Two-electron density-matrix bounds for the H₈²⁺ cube at 3 Å, (6e, 8o)

The 8 protons form a cube with the edge 3 Å. H is the Coulomb Hamiltonian of 6 electrons in the 8 natural orbitals of a ¹Ag CASSCF/6-31G solution. This finite model is defined by its integrals in double precision, and its lower bounds say nothing about the continuum.

Orbitals (D2h labels):
1 (ag), 2 (b₂u), 3 (b₁u), 4 (b₃u): σ
5 (ag), 6 (b₂g), 7 (b₃g), 8 (b₁u): σ*

The determinant Φ with occupations |02220000⟩ lies at −2.3368 hartree. E is H's lowest singlet eigenvalue, in millihartree (mEh) from there, and −E will be called the correlation energy. How closely does each positivity condition bound E, and what does it forbid?

Energy bounds are rounded outwards (lower ones down, upper ones up). The gaps and percentages that follow come from the printed numbers, and are rounded down where marked ≥.

⟨H⟩ is linear in the one- and two-electron density matrices (the moments), so its minimum under conditions that every state obeys is a lower bound, here certified in interval arithmetic. The minimizing moments are called the optimum. With annihilators a, occupations n = a†a and their total N, ⟨B†B⟩ ≥ 0 for any linear combination B of monomials aa (D), a†a† (Q) or a†a (G). For aaa (T1) or a†aa (T2), the three-electron terms cancel in ⟨B†B + BB†⟩ ≥ 0. The moments are spin-invariant, and obey the sum rules ⟨X(N − 6)⟩ = ⟨XS_z⟩ = 0 for X = 1 or a†a. So the 6 electrons form 6 singlet and 9 triplet pairs, and the 10 holes 15 and 30. The 202 distinct moments fill blocks of these sizes.
operators | Ag | B₁g | B₂g | B₃g | Au | B₁u | B₂u | B₃u
D, Q, spin 0 | 10 | 2 | 4 | 4 | 2 | 6 | 4 | 4
D, Q, spin 1 | 2 | 2 | 4 | 4 | 2 | 6 | 4 | 4
G, spin 0 | 12 | 4 | 8 | 8 | 4 | 12 | 8 | 8
G, spin 1 | 12 | 4 | 8 | 8 | 4 | 12 | 8 | 8
T1, spin 1/2 | 26 | 16 | 21 | 21 | 16 | 26 | 21 | 21
T1, spin 3/2 | 6 | 8 | 7 | 7 | 8 | 6 | 7 | 7
T2, spin 1/2 | 80 | 48 | 64 | 64 | 48 | 80 | 64 | 64
T2, spin 3/2 | 32 | 24 | 28 | 28 | 24 | 32 | 28 | 28

H couples Φ by V = 141 mEh to a function with occupations |12110100⟩ that lies Δ = 21 above it, so those two alone reach about Δ/2 − √(V² + Δ²/4) = −131. Full CI (176 ¹Ag functions) gives a state Ψ with the leading weights |02220000⟩ 0.139, |12110100⟩ 0.054, |11120010⟩ 0.054, |22000200⟩ 0.047, |20020020⟩ 0.047, |22020000⟩ 0.036 and occupations 1.153, 1.048, 1.048, 1.048, 0.540, 0.540, 0.540, 0.084. With such a weight, Φ may lie well above the Hartree–Fock determinant, which would make relative gaps look smaller. Another singlet lies only about 0.19 mEh higher, so an optimum may resemble a mixture of states more than Ψ. Ψ proves E ≤ −585.8 and is numerically exact, so a lower bound's gap to that is its own slack. Among cheaper upper bounds, CISD (30 functions) gives −374, CISDT (63 functions) gives −472 and CISDTQ (137 functions) gives −561.

In the ladder, Pauli caps each spin orbital at one electron. An eigenvalue is the least value of a condition's mean square over B with coefficients of norm 1, and the last column has those below −10⁻⁵ of the next two conditions, at each optimum.
conditions | E ≥ | gap | gap over −E | seconds | eigenvalues
D | −1166 | 580.2 | 99.0% | 0.03 | Q −0.39, G −1.8
D+Pauli | −1166 | 580.2 | 99.0% | 0.02 | Q −0.39, G −1.8
DQ | −1152 | 566.2 | 97% | 0.03 | G −1.6, T1 −0.36
DG | −627.4 | 41.6 | 7.1% | 0.06 | T1 −0.12
DQG | −627.4 | 41.6 | 7.1% | 0.06 | T1 −0.12, T2 −0.16
DQG+T1 | −622.6 | 36.8 | 6.3% | 0.1 | T2 −0.073
DQG+T2 | −611.2 | 25.4 | 4.3% | 0.5 | –
DQG+T1+T2 | −611.2 | 25.4 | 4.3% | 0.6 | –

The D+Pauli optimum violates Q, for example on orbitals 1, 2 [σ]. Take B₁ = a†₁↑a†₂↓ and B₂ = a†₁↓a†₂↑.
rounded mean of | Ψ | D+Pauli
B₁†B₁ = (1−n₁↑)(1−n₂↓) = 1 − n₁↑ − n₂↓ + n₁↑n₂↓ | 0.126 | 0.012
B₂†B₂ = (1−n₁↓)(1−n₂↑) = 1 − n₁↓ − n₂↑ + n₁↓n₂↑ | 0.126 | 0.012
B₁†B₂ = a₂↓a₁↑a†₁↓a†₂↑ = a†₁↓a†₂↑a₂↓a₁↑ | −0.002 | 0.261
In the last column the cross term's size exceeds the Cauchy–Schwarz limit √(0.012×0.012) = 0.012. For B = B₁ − B₂, ⟨B†B⟩ = 0.012 + 0.012 − 2×0.261 = −0.498, against 0.256 in Ψ. In all, Q closes 2.4% of the D+Pauli gap. Imposing this 2×2 block alone gains next to nothing. All of Q on these 2 orbitals gains next to nothing.

The DQ optimum violates G, for example on orbitals 1, 3 [σ]. Take B₁ = a†₃↓a₁↓ and B₂ = a†₁↑a₃↑.
rounded mean of | Ψ | DQ
B₁†B₁ = n₁↓(1−n₃↓) = n₁↓ − n₁↓n₃↓ | 0.353 | 0.177
B₂†B₂ = (1−n₁↑)n₃↑ = n₃↑ − n₁↑n₃↑ | 0.300 | 0.077
B₁†B₂ = a†₁↓a₃↓a†₁↑a₃↑ = a†₁↑a†₁↓a₃↓a₃↑ | −0.173 | −0.949
In the last column the cross term's size exceeds the Cauchy–Schwarz limit √(0.177×0.077) = 0.117. For B = B₁ + B₂, ⟨B†B⟩ = 0.177 + 0.077 − 2×0.949 = −1.644, against 0.307 in Ψ. In all, G closes 93% of the DQ gap. Imposing this 2×2 block alone gains next to nothing. All of G on these 2 orbitals gains next to nothing.

Q adds next to nothing to DG.

The DQG optimum violates T1, for example on orbitals 2, 3, 4 [σ]. Take B₁ = a₃↑a₂↓a₂↑ and B₂ = a₄↓a₄↑a₃↑ (braces are anticommutators).
rounded mean of | Ψ | DQG
{B₁†, B₁} = n₂↑n₂↓n₃↑ + (1−n₂↑)(1−n₂↓)(1−n₃↑) = 1 − n₂↑ − n₂↓ − n₃↑ + n₂↑n₂↓ + n₂↑n₃↑ + n₂↓n₃↑ | 0.480 | 0.023
{B₂†, B₂} = n₃↑n₄↑n₄↓ + (1−n₃↑)(1−n₄↑)(1−n₄↓) | 0.480 | 0.023
{B₁†, B₂} = [n₃↑ + (1−n₃↑)]a†₂↑a†₂↓a₄↓a₄↑ = a†₂↑a†₂↓a₄↓a₄↑ | 0.049 | 0.072
In the last column the cross term's size exceeds the Cauchy–Schwarz limit √(0.023×0.023) = 0.023. For B = B₁ − B₂, ⟨B†B + BB†⟩ = 0.023 + 0.023 − 2×0.072 = −0.098, against 0.862 in Ψ. In all, T1 closes 12% of the DQG gap. Imposing this 2×2 block alone gains next to nothing. All of T1 on these 3 orbitals gains next to nothing.

The DQG optimum violates T2, for example on orbitals 1, 2, 4 [σ] and 5 [σ*]. Take B₁ = a†₂↓a₅↑a₄↑, B₂ = a†₄↓a₅↑a₂↑ and B₃ = a†₁↓a₄↑a₂↑.
rounded mean of | Ψ | DQG
{B₁†, B₁} = (1−n₂↓)n₄↑n₅↑ + n₂↓(1−n₄↑)(1−n₅↑) = n₂↓ − n₂↓n₄↑ − n₂↓n₅↑ + n₄↑n₅↑ | 0.247 | 0.094
{B₂†, B₂} = n₂↑(1−n₄↓)n₅↑ + (1−n₂↑)n₄↓(1−n₅↑) | 0.247 | 0.094
{B₃†, B₃} = (1−n₁↓)n₂↑n₄↑ + n₁↓(1−n₂↑)(1−n₄↑) | 0.396 | 0.050
{B₁†, B₂} = −[n₅↑ + (1−n₅↑)]a†₄↑a†₄↓a₂↓a₂↑ = −a†₄↑a†₄↓a₂↓a₂↑ | −0.049 | −0.072
{B₁†, B₃} = −[n₄↑ + (1−n₄↑)]a†₁↓a†₅↑a₂↓a₂↑ = −a†₁↓a†₅↑a₂↓a₂↑ | 0.127 | −0.045
{B₂†, B₃} = [n₂↑ + (1−n₂↑)]a†₁↓a†₅↑a₄↓a₄↑ = a†₁↓a†₅↑a₄↓a₄↑ | 0.127 | −0.045
For B = B₁ + B₂ + B₃, the last column gives ⟨B†B + BB†⟩ = 0.094 + 0.094 + 0.050 − 2×0.072 − 2×0.045 − 2×0.045 = −0.086, against 1.300 in Ψ. In all, T2 closes 39% of the DQG gap. Imposing this 3×3 block alone gains next to nothing. All of T2 on these 4 orbitals gains next to nothing.

The DQG+T1 optimum violates T2, for example on orbitals 1, 3 [σ] and 5, 8 [σ*]. Take B₁ = a†₃↓a₈↑a₅↑, B₂ = a†₈↓a₈↑a₁↑, B₃ = a†₅↓a₅↑a₁↑ and B₄ = a†₅↓a₈↑a₃↑.
rounded mean of | Ψ | DQG+T1
{B₁†, B₁} = (1−n₃↓)n₅↑n₈↑ + n₃↓(1−n₅↑)(1−n₈↑) = n₃↓ − n₃↓n₅↑ − n₃↓n₈↑ + n₅↑n₈↑ | 0.398 | 0.375
{B₂†, B₂} = n₁↑n₈↑(1−n₈↓) + (1−n₁↑)(1−n₈↑)n₈↓ | 0.027 | 0.133
{B₃†, B₃} = n₁↑n₅↑(1−n₅↓) + (1−n₁↑)(1−n₅↑)n₅↓ | 0.049 | 0.108
{B₄†, B₄} = n₃↑(1−n₅↓)n₈↑ + (1−n₃↑)n₅↓(1−n₈↑) | 0.154 | 0.094
{B₁†, B₂} = −[n₈↑ + (1−n₈↑)]a†₅↑a†₈↓a₃↓a₁↑ = −a†₅↑a†₈↓a₃↓a₁↑ | −0.033 | −0.094
{B₁†, B₃} = −[n₅↑ + (1−n₅↑)]a†₅↓a†₈↑a₃↓a₁↑ = −a†₅↓a†₈↑a₃↓a₁↑ | 0.008 | 0.026
{B₁†, B₄} = −[n₈↑ + (1−n₈↑)]a†₅↑a†₅↓a₃↓a₃↑ = −a†₅↑a†₅↓a₃↓a₃↑ | 0.109 | −0.093
{B₂†, B₃} = [n₁↑ + (1−n₁↑)]a†₅↓a†₈↑a₈↓a₅↑ = a†₅↓a†₈↑a₈↓a₅↑ | −0.002 | −0.020
{B₂†, B₄} = −[n₈↑ + (1−n₈↑)]a†₁↑a†₅↓a₈↓a₃↑ = −a†₁↑a†₅↓a₈↓a₃↑ | −0.030 | −0.061
{B₃†, B₄} = [(1−n₅↓) + n₅↓]a†₁↑a†₅↑a₈↑a₃↑ = a†₁↑a†₅↑a₈↑a₃↑ | 0.008 | 0.056
For B = B₁ + B₂ − B₃ + 2B₄, the last column gives ⟨B†B + BB†⟩ = 0.375 + 0.133 + 0.108 + 4×0.094 − 2×0.094 − 2×0.026 − 4×0.093 + 2×0.020 − 4×0.061 − 4×0.056 = −0.048, against 1.296 in Ψ. In all, T2 closes 31% of the DQG+T1 gap. Imposing this 4×4 block alone gains next to nothing. All of T2 on these 4 orbitals gains next to nothing.

The optima's moments, here and above, are uncertified. In this selection, n with no arrow counts both spins, and S is an orbital's spin.
rounded mean of | Ψ | DQG+T1+T2 | DQG+T1 | DQG | DQ
n₁ | 1.153 | 1.240 | 1.349 | 1.437 | 1.061
n₂, n₃, n₄ | 1.048 | 0.968 | 0.966 | 1.025 | 0.862
n₅, n₆, n₇ | 0.540 | 0.516 | 0.495 | 0.424 | 0.646
n₈ | 0.084 | 0.307 | 0.270 | 0.215 | 0.414
a†₇↑a†₇↓a₂↓a₂↑ | −0.221 | −0.084 | −0.055 | −0.085 | −0.745
a†₅↑a†₅↓a₂↓a₂↑ | −0.175 | −0.049 | −0.114 | −0.106 | −0.745
a†₂↑a†₂↓a₁↓a₁↑ | −0.173 | −0.025 | 0.008 | 0.063 | −0.949
S₂·S₃ | −0.094 | −0.032 | 0.044 | 0.042 | 0.000
S₁·S₅ | −0.072 | −0.021 | 0.008 | −0.004 | 0.000

So −611.2 ≤ E ≤ −585.8. CISD provably holds at least 374/627.4 ≥ 59.6% of the correlation energy by DQG, and 374/611.2 ≥ 61.1% by DQG+T1+T2.